Ground-state bootstrap of a Kerr oscillator with two- and three-photon driving

A bosonic mode a has, with no cut-off on the number of quanta,
  H = a†²a² − a†a − (a†² + a²) + 0.5(a†³ + a³) − 0.1(a†³a + a†a³).
Bound its lowest eigenvalue E₀ on both sides.

Bounds, including derived ones, are rounded outwards (lower ones down, upper ones up). Widths and growth factors come from the printed numbers, and keep two significant digits.

Means are taken in a ground state, averaged over complex conjugation, so they are real. The equation of motion is
  [a, H] = −0.3a†²a + 2a†a² − 0.1a³ + 1.5a†² − 2a† − a
For y(m, n) = ⟨a†ᵐaⁿ⟩, stationarity is the recursion
  −0.1(m − 3n) y(m + 2, n) + 2(m − n) y(m + 1, n + 1) − 0.1(3m − n) y(m, n + 2) − 1.5n y(m + 2, n − 1) + 1.5m y(m − 1, n + 2) + 0.1n(3n + 17) y(m + 1, n − 1) + (m − n)(m + n − 2) y(m, n) − 0.1m(3m + 17) y(m − 1, n + 1) − 1.5n(n − 1) y(m + 1, n − 2) + 1.5m(m − 1) y(m − 2, n + 1) + 0.1n(n − 1)(n + 8) y(m, n − 2) − 0.1m(m − 1)(m + 8) y(m − 2, n) − 0.5n(n − 2)(n − 1) y(m, n − 3) + 0.5m(m − 2)(m − 1) y(m − 3, n) = 0
Some of its first cases, as ⟨[O, H]⟩ = 0, are
  O = a: −0.1⟨a³⟩ + 1.7⟨a†a²⟩ + 1.5⟨a²⟩ − 3⟨a⟩ = 0
  O = a²: −0.2⟨a⁴⟩ + 4⟨a†a³⟩ − 0.6⟨a†²a²⟩ + 3⟨a†a²⟩ − 4.6⟨a†a⟩ + 3⟨a⟩ − 2 = 0
  O = a†a²: 0.1⟨a†a⁴⟩ + 1.5⟨a†²a³⟩ − 1.5⟨a⁴⟩ + 3⟨a†a³⟩ + 2⟨a³⟩ − 3.6⟨a†a²⟩ + 3⟨a²⟩ − 2⟨a⟩ = 0
  O = a³: −0.3⟨a⁵⟩ + 6⟨a†a⁴⟩ − 0.9⟨a†²a³⟩ + 4.5⟨a†²a²⟩ + 3⟨a³⟩ − 7.8⟨a†a²⟩ + 9⟨a†a⟩ − 6.6⟨a⟩ + 3 = 0
No operator lowers the ground energy, so ⟨O†[H, O]⟩ ≥ 0:
  O = a: 0.4⟨a†a³⟩ − 2⟨a†²a²⟩ − 1.5⟨a³⟩ + 2⟨a²⟩ + ⟨a†a⟩ ≥ 0
  O = a†: −0.4⟨a†a³⟩ + 2⟨a†²a²⟩ + 1.5⟨a³⟩ − 2.6⟨a²⟩ + 3⟨a†a⟩ − 1 ≥ 0
  O = a†a: 0.4⟨a†a³⟩ − 4.5⟨a³⟩ + 4⟨a²⟩ ≥ 0
  O = a²: 0.8⟨a†²a⁴⟩ − 4⟨a†³a³⟩ − 3⟨a†a⁴⟩ + 4.6⟨a†a³⟩ − 3⟨a³⟩ + 2⟨a²⟩ ≥ 0
  O = a†²: −0.8⟨a†²a⁴⟩ + 4⟨a†³a³⟩ + 3⟨a†a⁴⟩ − 8.6⟨a†a³⟩ + 24⟨a†²a²⟩ + 9⟨a³⟩ − 14.8⟨a²⟩ + 24⟨a†a⟩ ≥ 0

By themselves, squares O†O with O above degree 2 add nothing, since their leading terms can't cancel. They count in the rows that impose both ⟨O†O⟩ ≥ 0 and ⟨O†[H, O]⟩ ≥ 0. The table has the least and greatest ⟨H⟩ that the constraints allow, for all O up to a degree, from exactly checked semidefinite duals. The width between them is relative to 0.171, the best upper bound's gain over the best coherent state, whose energy is about −7.266.

constraints | free moments | lower | upper | width | seconds
squares only | 8 | −7.455 | none | — | 0.02
both, degree 2 | 9 | −7.455 | −1.003 | 38 | 0.04
both, degree 3 | 12 | −7.436891 | −2.258 | 30 | 0.07
both, degree 4 | 15 | −7.43682452 | −7.403 | 0.20 | 0.08
both, degree 5 | 18 | −7.436824394 | −7.436824384 | 5.8×10⁻⁸ | 0.2

A trial state with 70 oscillator states gives E₀ ≤ −7.436824393. With constraints left out at degree 4, each bound's distance from the opposite end of the best interval, [−7.436824394, −7.436824393], grows by the factor in brackets:

restriction | lower | upper
O above degree 2 only annihilates | −7.4411 (×34000) | −1.439 (×180)
O above degree 2 has at most one creation operator | −7.436877 (×410) | −4.386 (×90)
⟨O†[H, O]⟩ ≥ 0 only to degree 3, stationarity kept | −7.43682457 (×1.4) | −7.369 (×2.0)
⟨O†O⟩ only to degree 3 | −7.436850 (×200) | −2.548 (×140)

With ⟨H⟩ at most the trial state's energy, the constraints bound other means, beside uncertified values.

mean of | certified at degree 4 | an optimum with squares only
a†a | [3.60495, 3.60496] | 3.61
a†²a² | [13.75074, 13.75076] | 13.73
a† + a | [−3.78934, −3.78933] | −3.77
a†² + a² | [7.35647, 7.35648] | 7.34

The best coherent state, rounded to a = −1.9, gives E₀ ≤ −7.263. The ratio ⟨a†²a²⟩/⟨a†a⟩² is in [1.0580, 1.0582], so the quanta are bunched. The variance of i(a† − a) is in [0.8534, 0.8535], below the vacuum's 1.